Ground state of a quantum graph with three independent loops and eight Dirichlet ends

The wires are AB, AC, BD, CG, DE, EF, EH, EJ, FG, HI, HK, IJ, JK, AO, BO, CO, DO, FO, GO, IO, KO of length 1. On each, the Hamiltonian is −d²/dx². At an end marked O, ψ = 0. At the vertices A to K, ψ is continuous and its outgoing slopes add up to zero. Bound the lowest level λ₁.

Bounds are rounded outwards (lower ones down, upper ones up), and the tabulated energies are rounded up. Gaps come from the printed bounds.

The total length is 21, and every point has two routes to O that share no wire, so rearrangement onto an interval gives λ₁ ≥ π²/441 ≥ 0.0223.

The torsion function w solves −w″ = 1. Its vertex values, named after the vertices, obey Σ(own − neighbour's)/ℓ = Σℓ/2, summed over a vertex's wires, of lengths ℓ:

6A − 2B − 2C = 3
−2A + 6B − 2D = 3
−2A + 6C − 2G = 3
−2B + 6D − 2E = 3
−D + 4E − F − H − J = 2
−2E + 6F − 2G = 3
−2C − 2F + 6G = 3
−2E + 6H − 2I − 2K = 3
−2H + 6I − 2J = 3
−2E − 2I + 6J − 2K = 3
−2H − 2J + 6K = 3

So (A, B, C, D, E, F, G, H, I, J, K) = (217, 236, 217, 293, 445, 293, 236, 465, 376, 465, 376)/132.

wire | ℓ | w, with x from the first end | maximum | ∫w | ∫w²
AB | 1 | 217/132 + 85x/132 − x²/2 | 1.851 at x = 85/132 | 1.79924 | 3.240
AC | 1 | 217/132 + x/2 − x²/2 | 1.769 at x = 1/2 | 19/11 | 2.985
BD | 1 | 59/33 + 41x/44 − x²/2 | 2.222 at x = 41/44 | 2.08712 | 4.373
CG | 1 | 217/132 + 85x/132 − x²/2 | 1.851 at x = 85/132 | 1.79924 | 3.240
DE | 1 | 293/132 + 109x/66 − x²/2 | 3.371 at E | 95/33 | 8.399
EF | 1 | 445/132 − 43x/66 − x²/2 | 3.371 at E | 95/33 | 8.399
EH | 1 | 445/132 + 43x/66 − x²/2 | 3.583 at x = 43/66 | 3.53030 | 12.466
EJ | 1 | 445/132 + 43x/66 − x²/2 | 3.583 at x = 43/66 | 3.53030 | 12.466
FG | 1 | 293/132 + 3x/44 − x²/2 | 2.222 at x = 3/44 | 2.08712 | 4.373
HI | 1 | 155/44 − 23x/132 − x²/2 | 155/44 at H | 3.26894 | 10.725
HK | 1 | 155/44 − 23x/132 − x²/2 | 155/44 at H | 3.26894 | 10.725
IJ | 1 | 94/33 + 155x/132 − x²/2 | 155/44 at J | 3.26894 | 10.725
JK | 1 | 155/44 − 23x/132 − x²/2 | 155/44 at J | 3.26894 | 10.725
AO | 1 | 217/132 − 151x/132 − x²/2 | 1.644 at A | 0.90530 | 1.046
BO | 1 | 59/33 − 85x/66 − x²/2 | 59/33 at B | 43/44 | 1.223
CO | 1 | 217/132 − 151x/132 − x²/2 | 1.644 at C | 0.90530 | 1.046
DO | 1 | 293/132 − 227x/132 − x²/2 | 2.220 at D | 1.19318 | 1.836
FO | 1 | 293/132 − 227x/132 − x²/2 | 2.220 at F | 1.19318 | 1.836
GO | 1 | 59/33 − 85x/66 − x²/2 | 59/33 at G | 43/44 | 1.223
IO | 1 | 94/33 − 155x/66 − x²/2 | 94/33 at I | 1.50758 | 2.950
KO | 1 | 94/33 − 155x/66 − x²/2 | 94/33 at K | 1.50758 | 2.950

For a positive function, the least value of −w″/w is a lower bound (Barta), so λ₁ ≥ 1/max w ≥ 0.2790. As a trial state, w gives λ₁ ≤ ∫w/∫w² ≈ 44.561/116.95, at most 0.3811.

Grounding one more vertex (ψ = 0 there) gives a lowest level of at most λ₂. The new torsion function peaks at 3.482 for A, 3.368 for B, 3.482 for C, 2.968 for D, 13/8 for E, 2.968 for F, 3.368 for G, 1.917 for H, 2.343 for I, 1.917 for J and 2.343 for K. With E grounded it has A = 18/13, B = 33/26, C = 18/13, D = 12/13, F = 12/13, G = 33/26, H = 3/2, I = 3/2, J = 3/2, K = 3/2 and peaks on HI, on HK, on IJ and on JK, so Barta gives λ₂ ≥ 0.615.

With more digits, the energy of w is 44.5606/116.954 ≈ 0.38101, and its variance is 21/116.954 − 0.38101² ≈ 0.03439. Temple's bound is 0.38101 − 0.03439/(0.615 − 0.38101), so λ₁ ≥ 0.2340, no better than Barta's 0.2790. Each further step solves −v″ = w and replaces w by v. The table gives its energy and variance, and Temple's bound both with λ₂ ≥ 0.615 and with λ₂ ≥ 0.835, which an exact count of levels proves.

step | upper | variance | lower, with 0.615 | with 0.835 | smaller gap/upper | time so far
1 | 0.38102 | 0.03439 | 0.2340 | 0.3052 | 20% | <1 ms
2 | 0.3578 | 0.00235 | 0.3486 | 0.3528 | 1.4% | 3 ms
3 | 0.353807 | 0.000413 | 0.35222 | 0.35294 | 0.25% | 6 ms
4 | 0.35311 | 7.4×10⁻⁵ | 0.35282 | 0.35295 | 0.045% | 9 ms